Weighted Anderson clusters for a spin-(½, ½, ½, 2) Heisenberg strip with four sites, two pentagons and one hexagon per cell

Each cell n ∈ ℤ has spins aₙ, bₙ, cₙ and dₙ of lengths ½, ½, ½ and 2 (ħ = 1), and

H = Σₙ [aₙ·bₙ + bₙ·cₙ + aₙ·aₙ₊₁ + cₙ·cₙ₊₁ + bₙ·dₙ + dₙ·bₙ₊₁].

Bound the ground-state energy per cell, e, by sharing each coupling among its copies in a finite cluster, equally and then optimally.

Gaps come from the printed, rounded bounds.

If the translates of K add up to H, then e is at least K's lowest level. All bounds are verified and rounded outwards. On the consecutive sites c₁, d₁, a₂, b₂, c₂, d₂, a₃ (written c₁…a₃), equal shares give

K = a₂·b₂ + b₂·c₂ + a₂·a₃ + c₁·c₂ + b₂·d₂ + d₁·b₂.

The lowest sectors of K begin at −3.180 for total spin 3/2 (30 multiplets), −3.667 for 5/2 (31), −4.1581 for 7/2 (26) and −3.362 for 9/2 (16). So e ≥ −4.159.

On a₁…d₂, equal shares give

K = (1/2) (a₁·b₁ + a₂·b₂ + b₁·c₁ + b₂·c₂ + b₁·d₁ + b₂·d₂) + a₁·a₂ + c₁·c₂ + d₁·b₂.

The lowest sectors of K begin at −3.526 for total spin 1 (50 multiplets), −3.840 for 2 (61), −4.18202 for 3 (57) and −3.510 for 4 (42). So e ≥ −4.183.

The lowest multiplet has ⟨a₁·b₁⟩ = −0.058 and ⟨a₂·b₂⟩ = −0.024; ⟨b₁·c₁⟩ = −0.058 and ⟨b₂·c₂⟩ = −0.024; ⟨b₁·d₁⟩ = −1.46 and ⟨b₂·d₂⟩ = −1.01. To first order, moving part of a positive coupling to a copy with a higher mean raises the level. Optimizing and rounding gives

K = 0.4 a₁·b₁ + 0.6 a₂·b₂ + 0.4 b₁·c₁ + 0.6 b₂·c₂ + a₁·a₂ + c₁·c₂ + 0.1 b₁·d₁ + 0.9 b₂·d₂ + d₁·b₂.

The lowest sectors of K begin at −3.080 for total spin 1, −3.569 for 2, −4.0563 for 3 and −3.974 for 4. So e ≥ −4.057. This cluster's −4.052 in the table below uses the shares before rounding.

Matrix-product states of bond dimension χ give e ≤ −3.095 (χ = 2), −3.251 (χ = 4), −3.411 (χ = 8), −3.425 (χ = 16), −3.434 (χ = 32) and −3.435 (χ = 48). For 8 of the 11 clusters tried, picked by their results, the table has the lower bound with equal shares, that level's total spin, and the bound with optimized shares. A gap is the distance to −3.435 as a fraction of |e| ≈ 3.435.

cluster | spins | states | equal shares | total spin | gap | optimized | gap | time
c₁…a₃ | 7 | 800 | −4.159 | 7/2 | 21% | −4.159 | 21% | 0.02 s
a₁…d₂ | 8 | 1600 | −4.183 | 3 | 22% | −4.052 | 18% | 0.08 s
b₁…a₃ | 8 | 1600 | −4.248 | 3 | 24% | −4.105 | 20% | 0.08 s
c₁…b₃ | 8 | 1600 | −4.248 | 3 | 24% | −4.105 | 20% | 0.08 s
d₁…c₃ | 8 | 1600 | −4.183 | 3 | 22% | −4.052 | 18% | 0.08 s
a₁…a₃ | 9 | 3200 | −3.992 | 7/2 | 16% | −3.856 | 12% | 0.1 s
a₁…b₃ | 10 | 6400 | −4.067 | 3 | 18% | −3.843 | 12% | 0.3 s
a₁…c₃ | 11 | 12800 | −3.877 | 7/2 | 13% | −3.634 | 5.8% | 0.6 s

So −3.634 ≤ e ≤ −3.435. The lower bound comes from the row a₁…c₃, whose shares are listed below. Optimized, a₁…a₃ already beats the −3.877 of eleven spins with equal shares. On a₁…a₃ optimizing gains 0.136. With the rest kept equal, reweighting aₙ·bₙ alone recovers 25% of the unrounded gain; bₙ·cₙ alone, 0.5%; aₙ·aₙ₊₁ alone, 10%; bₙ·dₙ alone, 33% (separate gains need not add up).

On a₁…c₃, the rounded shares below, listed from left to right, prove e ≥ −3.634. At the optimum, some state of the lowest level gives all copies of a term one mean. The means are uncertified.

term | copies' means at equal shares | new shares | common mean at the optimum | trial state
aₙ·bₙ | −0.20, 0.04, −0.20 | 0.17, 0.66, 0.17 | −0.111 | −0.083
bₙ·cₙ | −0.20, 0.04, −0.20 | 0.17, 0.66, 0.17 | −0.111 | −0.083
aₙ·aₙ₊₁ | −0.50, −0.50 | 0.5, 0.5 | −0.482 | −0.424
cₙ·cₙ₊₁ | −0.50, −0.50 | 0.5, 0.5 | −0.482 | −0.424
bₙ·dₙ | −1.43, −1.22 | 0.14, 0.86 | −1.223 | −1.211
dₙ·bₙ₊₁ | −1.22, −1.43 | 0.86, 0.14 | −1.223 | −1.211

With coupling J on dₙ·bₙ₊₁, the cluster a₁…d₂ has these rounded best shares. The upper bounds use χ ≤ 16.

J | equal-share bound | shares of aₙ·bₙ | bₙ·cₙ | bₙ·dₙ | e ≥ | e ≤
0.25 | −3.264 | 0.4, 0.6 | 0.4, 0.6 | 0.2, 0.8 | −3.254 | −2.677
0.5 | −3.530 | 0.4, 0.6 | 0.4, 0.6 | 0.1, 0.9 | −3.479 | −2.877
1.5 | −4.890 | 0.3, 0.7 | 0.3, 0.7 | 0.1, 0.9 | −4.719 | −4.061
2 | −5.616 | 0.3, 0.7 | 0.3, 0.7 | 0.1, 0.9 | −5.411 | −4.740